Weighted cluster bounds for the extended Hubbard model of poly(1,4-fulvenylene)

An infinite chain of C6H4 units is modelled by one π orbital on each of the sites A, B, C, D, E, F (carbon). Each cell's bonds, with the far end's cell offset in brackets, are of five types:
  α: A–B, C–D, with t = 2.6
  β: E–F, with t = 2.6
  γ: A–E, D–E, with t = 2.2
  δ: B–C, with t = 2.2
  ζ: D–A(1), with t = 2.2
Coordination numbers are 3 for A, D and E, 2 for B and C, and 1 for F.

  H = Σ_bonds [−t T_ij + V q_i q_j] + Σ_sites (U/2) q_i²,

with T_ij = Σ_σ (c†_iσ c_jσ + h.c.) and q_i = n_i − 1. Here V = 2 and U = 8. Energies are in eV. There are n = 5/6 electrons per site, or 5 per cell (the neutral chain has 6 per cell, so it is doped), and e is the ground-state energy per site. How well do clusters of 2 to 8 sites bound e from below?

Bounds are rounded outwards (lower ones down, upper ones up), and levels are rounded down unless marked “about”. Unless stated otherwise, gaps and percentages come from the printed numbers.

Single bonds. Sharing each site's terms equally among its bonds writes H − μ Σ q_i, with μ = −7, as a sum of two-site operators h.
  α, 2 per cell (1 = A, 2 = B): h = −2.6 T_12 + 2 q_1 q_2 + (4/3) q_1² + 2 q_2² + (7/3) q_1 + 3.5 q_2. With N = 0 to 4 electrons the lowest levels are −0.5, −1.25 − 0.05√2729 ≥ −3.8620, −4.6760, 1.8264 and 67/6.
  β, 1 per cell (1 = E, 2 = F): h = −2.6 T_12 + 2 q_1 q_2 + (4/3) q_1² + 4 q_2² + (7/3) q_1 + 7 q_2. The levels are −2, −2 − 0.2√194 ≥ −4.7857, −4.8716, 2.8383 and 50/3.
  γ, 2 per cell (1 = A, 2 = E): h = −2.2 T_12 + 2 q_1 q_2 + (4/3)(q_1² + q_2²) + (7/3)(q_1 + q_2). The levels are 0, −3.2, −4.0793, 22/15 and 28/3.
  δ, 1 per cell (1 = B, 2 = C): h = −2.2 T_12 + 2 q_1 q_2 + 2(q_1² + q_2²) + 3.5(q_1 + q_2). The levels are −1, −3.7, 1 − 0.2√509 ≥ −3.5123, 3.3 and 13.
  ζ, 1 per cell (1 = D, 2 = A): the same h as γ.
A cell has ⟨Σ q_i⟩ = −1, so e ≥ [2 × (−4.676) − 4.8716 + 2 × (−4.0793) − 3.7 − 4.0793 + 7]/6 ≥ −3.8603.

Upper bounds come from trial states. Uncorrelated sites, filled at random so as to minimize just the on-site terms, have energy 79/108. A Hartree–Fock state in a doubled cell (local spins up to 0.24, hardly any net spin) gives e ≤ −1.3274. Matrix-product states of bond dimension 16, 40 and 100 give e ≤ −1.4880, −1.5520 and −1.5639. A gap is the distance from a lower bound to −1.5639, relative to the energy 79/108 + 1.5639 ≈ 2.2954 gained over the uncorrelated sites.

Anderson's clusters. Averaging a ground state over the lattice's symmetries keeps its energy and gives equivalent terms equal means. The equivalent sites are A ~ D and B ~ C. So if a cluster operator h has the same total coefficient, for each type of term, as one cell of H − μ Σ q_i, then 6e + μ = ⟨h⟩, which is at least the lowest level λ of h over all sectors of particle number and Sᶻ. Each bound has its own best μ, and a cluster's means refer to a mixture of the lowest states of h with the right density. Several clusters (I, II, …) may share h, and then their λ add. In equal sharing, each of them counts once for every symmetric copy that it has per cell. The table gives the lower bound on e when each total is shared equally, and when the shares are optimized. Sites are named by position, so B1 is site B of cell 1.
row | sites | shape | bonds | largest sector | equal weights | optimized | gap | seconds
(a) | A0 B0 E0; A0 E0 F0; A0 B0 C0; C0 D0 A1 | path; path; path; path | 1α 1γ; 1β 1γ; 1α 1δ; 1α 1ζ | 9 | −2.7236 | −2.5786 | 44% | 0.3
(b) | A0 B0 C0; A0 E0 F0; C0 D0 A1 | path; path; path | 1α 1δ; 1β 1γ; 1α 1ζ | 9 | −2.8202 | −2.6609 | 48% | 0.2
(c) | C0 D0 E0 A1; A0 D0 E0 F0; A0 B0 C0 D0 | star; star; path | 1α 1γ 1ζ; 1β 2γ; 2α 1δ | 36 | −2.2662 | −1.9789 | 18% | 0.5
(d) | C0 D0 E0 F0 A1; A0 B0 C0 D0 E0 | tree; 5-ring | 1α 1β 1γ 1ζ; 2α 2γ 1δ | 100 | −2.1329 | −1.8891 | 14% | 0.6
(e) | B0 C0 D0 E0 A1; A0 B0 D0 E0 F0 | tree; tree | 1α 1γ 1δ 1ζ; 1α 1β 2γ | 100 | −2.4008 | −1.9459 | 17% | 0.8
(f) | B0 C0 D0 E0 F0 A1; A0 B0 C0 D0 E0 F0 | tree; 5-ring, one dangling site | 1α 1β 1γ 1δ 1ζ; 2α 1β 2γ 1δ | 400 | −1.9781 | −1.8224 | 11% | 1
(g) | A0 B0 C0 D0 E0 F0 A1 | 5-ring, two dangling sites | 2α 1β 2γ 1δ 1ζ | 1225 | −1.8705 | −1.7513 | 8.2% | 2
(h) | D0 A1 B1 C1 D1 E1 F1 A2 | 5-ring, three dangling sites | 2α 1β 2γ 1δ 2ζ | 4900 | −1.7910 | −1.6729 | 4.7% | 7
With equal weights (e) loses to some smaller cluster. Optimized, (g) with 7 sites beats every equal-weight row.

Number the sites as listed, from 1. Row (g) has bonds α 12 34, β 56, γ 15 45, δ 23, ζ 47. In its certificate, at μ = −4.49, h is the sum over rows of the coefficient times the average of the operators.
operators | equal share | mean at equal shares (uncertified) | optimized coefficient, rounded
T_ij on α bonds, total −5.2:
  T_12 | 1/2 | 1.40 | −1.48
  T_34 | 1/2 | 1.01 | −3.72
T_ij on γ bonds, total −4.4:
  T_15 | 1/2 | 0.86 | −1.32
  T_45 | 1/2 | 0.60 | −3.08
q_i² on A and D, total 8:
  q_1² | 1/3 | 0.40 | 1.14
  q_4² | 1/3 | 0.44 | 5.87
  q_7² | 1/3 | 0.46 | 0.99
q_i² on B and C, total 8:
  q_2² | 1/2 | 0.38 | 3.17
  q_3² | 1/2 | 0.43 | 4.83
q_i q_j on α bonds, total 4:
  q_1 q_2 | 1/2 | −0.20 | 1
  q_3 q_4 | 1/2 | −0.16 | 3
q_i q_j on γ bonds, total 4:
  q_1 q_5 | 1/2 | −0.11 | 1.32
  q_4 q_5 | 1/2 | −0.08 | 2.68
q_i on A and D, total 8.98:
  q_1 | 1/3 | −0.09 | 1.8
  q_4 | 1/3 | 0.05 | 5.65
  q_7 | 1/3 | −0.35 | 1.53
q_i on B and C, total 8.98:
  q_2 | 1/2 | −0.12 | 3.88
  q_3 | 1/2 | −0.31 | 5.1
The terms that leave no choice add −2.6 T_56 − 2.2 T_23 − 2.2 T_47 + 4 q_5² + 4 q_6² + 2 q_5 q_6 + 2 q_2 q_3 + 2 q_4 q_7 + 4.49 q_5 + 4.49 q_6.
With 0, 1, 2, … electrons the lowest levels are about 11.06, −1.00, −8.83, −12.37, −14.22, −14.994, −14.998, −13.38, −10.67, −5.65, 2.01, 12.38, 25.07, 42.32, 64.94. The proved minimum gives e ≥ [−14.9984 + 4.49]/6 = −1.7514. A separate certificate, not shown, has less rounded coefficients, and its own minimum over all particle numbers gives −1.7513. Equal weights let ⟨q_4⟩ exceed ⟨q_7⟩ by 0.40, and the optimum brings both to about −0.17.

Reweighting (g) gains 0.1192, or 39% of its gap at equal weights. By the unrounded bounds of separate runs, reweighting only T_ij gives 37% of that gain, only q_i gives 31%, only q_i² gives 3% and only q_i q_j gives 2%. Reweighting all but T_ij gives 62%, all but q_i gives 49%, all but q_i² gives 69% and all but q_i q_j gives 97%.

The gap 0.1874 of (g) splits among the terms of H by the difference of their uncertified means:
term | coefficient per site | mean in the bound | in the best trial state | part of the gap
T_ij on α bonds | −13/15 | 1.1027 | 1.0254 | 0.067
T_ij on β bonds | −13/30 | 1.4630 | 1.5052 | −0.018
T_ij on γ bonds | −11/15 | 0.7515 | 0.6938 | 0.042
T_ij on δ bonds | −11/30 | 1.0846 | 1.1494 | −0.024
T_ij on ζ bonds | −11/30 | 1.2657 | 0.9555 | 0.114
q_i² on A and D | 4/3 | 0.4130 | 0.4092 | −0.005
q_i² on B and C | 4/3 | 0.3798 | 0.3694 | −0.014
q_i² on E | 2/3 | 0.3770 | 0.3647 | −0.008
q_i² on F | 2/3 | 0.3373 | 0.3309 | −0.004
q_i q_j on α bonds | 2/3 | −0.1151 | −0.0951 | 0.013
q_i q_j on β bonds | 1/3 | −0.1918 | −0.2067 | −0.005
q_i q_j on γ bonds | 2/3 | −0.0861 | −0.0752 | 0.007
q_i q_j on δ bonds | 1/3 | −0.0959 | −0.1108 | −0.005
q_i q_j on ζ bonds | 1/3 | −0.1560 | −0.0742 | 0.027

Result: −1.6729 ≤ e ≤ −1.5639 eV, a gap of 4.7%. The lower bound comes from row (h), by a separate certificate that is not shown. The best mean-field energy found, −1.3274, is too high by 0.2365 to 0.3455.